He⁺ in a spherical cavity with a screening cloud: local-energy bounds

In atomic units, H = −½∇² − 2/r + 1.5 − 0.125r² acts in the 3D continuum region r < 2, with ψ = 0 at r = 2. The terms after the first two are the potential of a uniform cloud of charge −2 that fills the ball. Bound E, the lowest level with ℓ = 0, from both sides. Levels are counted within that sector.

Bounds, including intermediate ones, are rounded outwards (lower ones down, upper ones up). Gaps and shortfalls come from the printed numbers.

The terms 1.5 − 0.125r² are at least 1. Removing the wall at r = 2 lowers every level, to the Coulomb level n = 1, so E ≥ −2²/(2·1²) + 1 = −1.000. The tangent 2/r ≤ (1/8)/r² + 8 turns the empty cavity's Bessel order 1/2 into 0. That function's first positive zero exceeds 2.404, so E ≥ 2.404²/8 − 8 + 1 ≥ −6.278.

Put r = 2x and write the radial function as f(x). On 0 < x < 1,
  Hf = [−x f″ − 2f′ − (8 − 12x + 4x³)f]/(8x).
The boundary condition is f(1) = 0. If f > 0 inside, E lies between the extremes of the local energy e = Hf/f (Barta). For e to stay finite, f needs f′(0) = −4f(0) (the cusp) and f″(1) = −2f′(1).

For f = a₀ + a₁x + a₂x² + a₃x³ that means 4a₀ + a₁ = 0, a₀ + a₁ + a₂ + a₃ = 0 and a₁ + 3a₂ + 6a₃ = 0, so f = 3 − 12x + 14x² − 5x³ = (1 − x)(3 − 9x + 5x²). It has a zero between 0 and 1/2, since f(1/2) = −1/8, and gives no bound.

Degree 5 allows:
  f = (1 − x)(7 − 21x + 31x² − 22x³ + 6x⁴) = 7 − 28x + 52x² − 53x³ + 28x⁴ − 6x⁵,
  f′ = −28 + 104x − 159x² + 112x³ − 30x⁴,
  f″ = 104 − 318x + 336x² − 120x³,
  8x·Hf = −4x − 116x² + 460x³ − 568x⁴ + 176x⁵ + 140x⁶ − 112x⁷ + 24x⁸,
  e = (−1 − 30x + 85x² − 57x³ − 13x⁴ + 22x⁵ − 6x⁶)/(14 − 42x + 62x² − 44x³ + 12x⁴).
Expand both polynomials in x^j(1 − x)^(6 − j):
j | numerator | denominator | ratio
0 | −1 | 14 | −0.07
1 | −36 | 42 | −0.86
2 | −80 | 62 | −1.29
3 | −37 | 64 | −0.58
4 | 11 | 42 | 0.26
5 | 9 | 14 | 0.64
6 | 0 | 2 | 0.00
The denominators are positive, so f has no other zero and e is a weighted mean of the ratios. Rows 2 and 5, rounded outwards, prove −1.30 ≤ E ≤ 0.65. Subdivision sharpens that to −0.70 ≤ E ≤ 0.27, with e least near x = 0.36.

Degree 8 does better:
  f = (1 − x)(76 − 228x + 380x² − 425x³ + 341x⁴ − 191x⁵ + 67x⁶ − 11x⁷) = 76 − 304x + 608x² − 805x³ + 766x⁴ − 532x⁵ + 258x⁶ − 78x⁷ + 11x⁸,
  f′ = −304 + 1216x − 2415x² + 3064x³ − 2660x⁴ + 1548x⁵ − 546x⁶ + 88x⁷,
  f″ = 1216 − 4830x + 9192x² − 10640x³ + 7740x⁴ − 3276x⁵ + 616x⁶,
  8x·Hf = −304x + 1148x² − 1888x³ + 1388x⁴ + 180x⁵ − 860x⁶ − 136x⁷ + 1104x⁸ − 900x⁹ + 312x¹⁰ − 44x¹¹,
  e = (−76 + 211x − 261x² + 86x³ + 131x⁴ − 84x⁵ − 118x⁶ + 158x⁷ − 67x⁸ + 11x⁹)/(152 − 456x + 760x² − 850x³ + 682x⁴ − 382x⁵ + 134x⁶ − 22x⁷).
Expand both polynomials in x^j(1 − x)^(9 − j):
j | numerator | denominator | ratio
0 | −76 | 152 | −0.5000
1 | −473 | 912 | −0.5186
2 | −1309 | 2584 | −0.5066
3 | −2217 | 4470 | −0.4960
4 | −2594 | 5158 | −0.5029
5 | −2080 | 4110 | −0.5061
6 | −1127 | 2258 | −0.4991
7 | −409 | 822 | −0.4976
8 | −93 | 180 | −0.5167
9 | −9 | 18 | −0.5000
Rows 1 and 3, rounded outwards, prove −0.5187 ≤ E ≤ −0.4959. Subdivision sharpens that to −0.5083 ≤ E ≤ −0.4999, with e least near x = 0.17.

The next level in the sector is Δ ≈ 3.51 higher. Polynomials fitted to flatten e about a numerical solution's energy, checked exactly, give:
degree | lower | upper | gap/Δ | seconds
5 | −0.81 | −0.02 | 0.23 | 0.007
7 | −0.515 | −0.494 | 0.0060 | 0.01
9 | −0.50548 | −0.50526 | 6.3e-5 | 0.01
11 | −0.5053709 | −0.5053698 | 3.1e-7 | 0.02

At E ≈ −0.5054 the eigenfunction's series begins 1 − 4x + 8.01x² − 10.7x³ + 10.5x⁴ − 7.98x⁵, and f/76 begins 1 − 4x + 8x² − 10.6x³ + 10.1x⁴ − 7x⁵. The printed f of degree 8 has ⟨r⟩ ≈ 0.6844, against 0.6841 for the eigenfunction (both uncertified). Its bounds are 0.0024 Δ apart, while its mean energy is only 2.6e-7 Δ above E (from unrounded values). The comparison bounds fall short of the best upper bound by 0.14 Δ (free atom) and 1.6 Δ (inverse-square tangent).

Local-energy bounds on the lowest level at four values of ℓ:
ℓ | lower | upper
0 | −0.5054 | −0.5053
1 | 1.9101 | 1.9102
2 | 3.7773 | 3.7774
3 | 5.8353 | 5.8354
So E lies below every level of ℓ = 1, 2 and 3.